At which order in the interaction does each density-matrix bound fail? HBF⁺, (8e, 8o)

The model geometry is linear, with these bond lengths in Å: B–F 1.21; B–H 1.19. H is the Coulomb Hamiltonian of 8 electrons in the 8 active orbitals of a ¹A₁ CASSCF/def2-TZVP solution, with 3 inner orbitals (3 a₁) kept full. The orbitals listed are the canonical Hartree–Fock orbitals of this H. This finite model is defined by its integrals in double precision, and its lower bounds say nothing about the continuum.

Orbitals (C2v labels; main atomic weights; outer means beyond the valence shells):
1 (a₁): σ(B–F); F 2p 77%, B 2s 9%
2 (b₁), 3 (b₂): F 2pπ
4 (a₁): σ(B–H); H 1s 40%, B 2s 31%
5 (a₁): σ*(B–H); H 1s 47%, B 2s 45%
6 (b₁), 7 (b₂): partly outer F pπ
8 (a₁): partly outer σ

The determinant Φ with occupations |22220000⟩ lies at −124.4598 hartree. E is H's lowest singlet eigenvalue, in millihartree (mEh) from there, and −E will be called the correlation energy. Now let F be Φ's Fock operator and H(λ) = F + λ(H − F), with integrals again in double precision. E(λ) is its lowest singlet eigenvalue minus ⟨Φ|H(λ)|Φ⟩. How do the lower bounds on E(λ)/λ² depend on λ?

Energy bounds are rounded outwards (lower ones down, upper ones up). The gaps and percentages that follow come from the printed numbers.

⟨H⟩ is linear in the one- and two-electron density matrices (the moments), so its minimum under conditions that every state obeys is a lower bound, here certified in interval arithmetic. The minimizing moments are called the optimum. With annihilators a, occupations n = a†a and their total N, ⟨B†B⟩ ≥ 0 for any linear combination B of monomials aa (D), a†a† (Q) or a†a (G). For aaa (T1) or a†aa (T2), the three-electron terms cancel in ⟨B†B + BB†⟩ ≥ 0. The moments are spin-invariant, and obey the sum rules ⟨X(N − 8)⟩ = ⟨XS_z⟩ = 0 for X = 1 or a†a.

The orbital energies are −1371, −1064, −1064, −963, 240, 604, 604, 1048 mEh. As λ → 0, E/λ² tends to the MP2 energy. In it, moving electrons i,j → a,b gives −c(x² + y² − xy)/Δ, with the repulsion integrals x = (i,a|j,b) and y = (i,b|j,a), the rise Δ in orbital energies, and c = 1, 2 or 4 orderings of the indices. The largest terms are:
2,3 → 6,7: (2,6|3,7) = 157 and (2,7|3,6) = 19, so −4×(157² + 19² − 157×19)/3336 = −26.4
1,2 → 6,8: (1,6|2,8) = 24 and (1,8|2,6) = 151, so −4×(24² + 151² − 24×151)/4087 = −19.3
1,3 → 7,8: (1,7|3,8) = 24 and (1,8|3,7) = 151, so −4×(24² + 151² − 24×151)/4087 = −19.3
2,2 → 6,6: (2,6|2,6) = 194, so −194²/3336 = −11.3
3,3 → 7,7: (3,7|3,7) = 194, so −194²/3336 = −11.3
4,4 → 5,5: (4,5|4,5) = 140, so −140²/2406 = −8.1
1,1 → 8,8: (1,8|1,8) = 194, so −194²/4838 = −7.8
From unrounded integrals, all terms add up to −119.66 (uncertified).

Bounds on E/λ², from above by the numerically exact full-CI state Ψ, with each gap as a share of that correlation energy. Pauli caps each spin orbital at one electron, and – was not solved.
λ | weight of Φ | upper | D+Pauli | DQ | DG | DQG | DQG+T1 | DQG+T1+T2
1/32 | 0.99997 | −119.689 | −41478 (34555%) | −691 (477%) | −124.78 (4.3%) | −121.072 (1.2%) | −120.120 (0.36%) | –
1/16 | 0.99987 | −119.722 | −22031 (18302%) | −686 (473%) | −124.86 (4.3%) | −121.132 (1.2%) | −120.160 (0.37%) | –
1/8 | 0.9995 | −119.8093 | −12301 (10167%) | −676 (464%) | −125.07 (4.4%) | −121.295 (1.2%) | −120.274 (0.39%) | −119.8104 (0.00092%)
1/4 | 0.9979 | −120.0733 | −7417 (6077%) | −657 (447%) | −125.62 (4.6%) | −121.765 (1.4%) | −120.629 (0.46%) | −120.0798 (0.0054%)
1/2 | 0.9912 | −120.9978 | −4878 (3931%) | −647 (435%) | −127.29 (5.2%) | −123.29 (1.9%) | −121.883 (0.73%) | −121.0402 (0.035%)
1 | 0.961 | −124.902 | −3995 (3099%) | −709 (468%) | −133.42 (6.8%) | −129.18 (3.4%) | −127.03 (1.7%) | −125.178 (0.22%)
2 | 0.716 | −150.64 | −3134 (1980%) | −1441 (857%) | −169.44 (12%) | −165.09 (9.6%) | −159.13 (5.6%) | −153.21 (1.7%)
−1/2 | 0.9915 | −120.1258 | −8004 (6563%) | −801 (567%) | −125.17 (4.2%) | −122.17 (1.7%) | −121.038 (0.76%) | −120.1711 (0.038%)
−1 | 0.965 | −122.153 | −5611 (4493%) | −977 (700%) | −128.80 (5.4%) | −126.39 (3.5%) | −124.96 (2.3%) | −122.509 (0.29%)
seconds at λ = 1 | – | – | 0.04 | 0.05 | 0.08 | 0.1 | 0.2 | 1.4

If a gap in E goes as λᵖ, then doubling λ multiplies the gap in E/λ² by 2ᵖ⁻².
conditions | λ | p
D+Pauli | 1/32 to 1/16 | 2 + log₂(21911.278/41358.311) = 1.1
DQ | 1/32 to 1/16 | 2 + log₂(566.278/571.311) = 2.0
DG | 1/32 to 1/16 | 2 + log₂(5.138/5.091) = 2.0
DQG | 1/32 to 1/16 | 2 + log₂(1.410/1.383) = 2.0
DQG+T1 | 1/32 to 1/16 | 2 + log₂(0.438/0.431) = 2.0
DQG+T1+T2 | 1/4 to 1/2 | 2 + log₂(0.0424/0.0065) = 4.7
To judge by these couplings: D+Pauli fails already at first order; DQ, DG, DQG and DQG+T1 get the second-order (MP2) term wrong; DQG+T1+T2 has an error that falls much faster than λ².

An eigenvalue is the least value of a condition's mean square over B with coefficients of norm 1. These are uncertified, like the moments below (– if above −10⁻⁵).
λ | 1/8 | 1/4 | 1/2 | 1 | 2 | −1/2 | −1
G at the DQ optimum | −0.025 | −0.090 | −0.33 | −1.0 | −2.7 | −0.39 | −1.3
T1 at the DQG optimum | −0.00002 | −0.00009 | −0.00042 | −0.0026 | −0.028 | −0.00042 | −0.0019
T2 at the DQG optimum | −0.00003 | −0.00012 | −0.00057 | −0.0034 | −0.035 | −0.00054 | −0.0026

At λ = 1/4, the DQ optimum violates G, for example on orbitals 4 [σ(B–H)] and 5 [σ*(B–H)]. Take B₁ = a†₅↑a₄↓ and B₂ = a†₄↑a₅↓.
rounded mean of | Ψ | DQ
B₁†B₁ = n₄↓(1−n₅↑) = n₄↓ − n₄↓n₅↑ | 1.000 | 0.994
B₂†B₂ = (1−n₄↑)n₅↓ = n₅↓ − n₄↑n₅↓ | 0.000 | 0.000
B₁†B₂ = a†₄↓a₅↑a†₄↑a₅↓ = −a†₄↑a†₄↓a₅↓a₅↑ | 0.016 | 0.071
For B = B₁ − 9B₂, the last column gives ⟨B†B⟩ = 0.994 + 81×0.000 − 18×0.071 = −0.284, against 0.712 in Ψ.

At λ = 1/4, the DQG optimum violates T1, for example on orbitals 4 [σ(B–H)], 5 [σ*(B–H)] and 8 [partly outer σ]. For B = a₈↑a₅↑a₄↑ (braces are anticommutators), {B†, B} = n₄↑n₅↑n₈↑ + (1−n₄↑)(1−n₅↑)(1−n₈↑) = 1 − n₄↑ − n₅↑ − n₈↑ + n₄↑n₅↑ + n₄↑n₈↑ + n₅↑n₈↑ has the rounded mean 0.00000 in Ψ, but −0.00002 in that optimum.

At λ = 2, the DQ optimum violates G, for example on orbitals 6, 7 [partly outer F pπ]. Take B₁ = a†₆↑a₇↑ and B₂ = a†₇↓a₆↓.
rounded mean of | Ψ | DQ
B₁†B₁ = (1−n₆↑)n₇↑ = n₇↑ − n₆↑n₇↑ | 0.057 | −0.227
B₂†B₂ = n₆↓(1−n₇↓) = n₆↓ − n₆↓n₇↓ | 0.057 | −0.227
B₁†B₂ = a†₇↑a₆↑a†₇↓a₆↓ = a†₇↑a†₇↓a₆↓a₆↑ | 0.006 | 0.532
The last column's −0.227 for B₁ is already impossible, and the cross term makes it worse. For B = B₁ − B₂, ⟨B†B⟩ = −0.227 − 0.227 − 2×0.532 = −1.518, against 0.102 in Ψ.

At λ = 2, the DQG optimum violates T2, for example on orbitals 1 [σ(B–F)], 4 [σ(B–H)], 5 [σ*(B–H)] and 8 [partly outer σ]. Take B₁ = a†₁↑a₈↑a₄↑ and B₂ = a†₁↑a₅↑a₄↑.
rounded mean of | Ψ | DQG
{B₁†, B₁} = (1−n₁↑)n₄↑n₈↑ + n₁↑(1−n₄↑)(1−n₈↑) = n₁↑ − n₁↑n₄↑ − n₁↑n₈↑ + n₄↑n₈↑ | 0.153 | 0.141
{B₂†, B₂} = (1−n₁↑)n₄↑n₅↑ + n₁↑(1−n₄↑)(1−n₅↑) | 0.017 | 0.002
{B₁†, B₂} = [(1−n₁↑)n₄↑ − n₁↑(1−n₄↑)]a†₈↑a₅↑ = −(n₁↑ − n₄↑)a†₈↑a₅↑ | 0.040 | 0.041
In the last column the cross term's size exceeds the Cauchy–Schwarz limit √(0.141×0.002) = 0.017. For B = B₁ − 3B₂, ⟨B†B + BB†⟩ = 0.141 + 9×0.002 − 6×0.041 = −0.087, against 0.066 in Ψ.

At λ = −1, the DG optimum violates Q, for example on orbitals 2, 3 [F 2pπ] and 6, 7 [partly outer F pπ]. Take B₁ = a†₇↑a†₇↓, B₂ = a†₆↑a†₆↓, B₃ = a†₃↑a†₃↓ and B₄ = a†₂↑a†₂↓.
rounded mean of | Ψ | DG
B₁†B₁ = (1−n₇↑)(1−n₇↓) = 1 − n₇↑ − n₇↓ + n₇↑n₇↓ | 0.9798 | 0.9795
B₂†B₂ = (1−n₆↑)(1−n₆↓) = 1 − n₆↑ − n₆↓ + n₆↑n₆↓ | 0.9798 | 0.9795
B₃†B₃ = (1−n₃↑)(1−n₃↓) = 1 − n₃↑ − n₃↓ + n₃↑n₃↓ | 0.0036 | 0.0040
B₄†B₄ = (1−n₂↑)(1−n₂↓) = 1 − n₂↑ − n₂↓ + n₂↑n₂↓ | 0.0036 | 0.0040
B₁†B₂ = a₇↓a₇↑a†₆↑a†₆↓ = a†₆↑a†₆↓a₇↓a₇↑ | 0.0005 | 0.0022
B₁†B₃ = a₇↓a₇↑a†₃↑a†₃↓ = a†₃↑a†₃↓a₇↓a₇↑ | 0.0579 | 0.0661
B₁†B₄ = a₇↓a₇↑a†₂↑a†₂↓ = a†₂↑a†₂↓a₇↓a₇↑ | 0.0041 | 0.0112
B₂†B₃ = a₆↓a₆↑a†₃↑a†₃↓ = a†₃↑a†₃↓a₆↓a₆↑ | 0.0041 | 0.0112
B₂†B₄ = a₆↓a₆↑a†₂↑a†₂↓ = a†₂↑a†₂↓a₆↓a₆↑ | 0.0579 | 0.0661
B₃†B₄ = a₃↓a₃↑a†₂↑a†₂↓ = a†₂↑a†₂↓a₃↓a₃↑ | 0.0005 | 0.0000
For B = B₁ + B₂ − 10B₃ − 10B₄, the last column gives ⟨B†B⟩ = 0.9795 + 0.9795 + 100×0.0040 + 100×0.0040 + 2×0.0022 − 20×0.0661 − 20×0.0112 − 20×0.0112 − 20×0.0661 + 200×0.0000 = −0.3286, against 0.3006 in Ψ.

The DQ gap is 69 times the DG gap with repulsion (λ = 1), and 129 times it with attraction (λ = −1).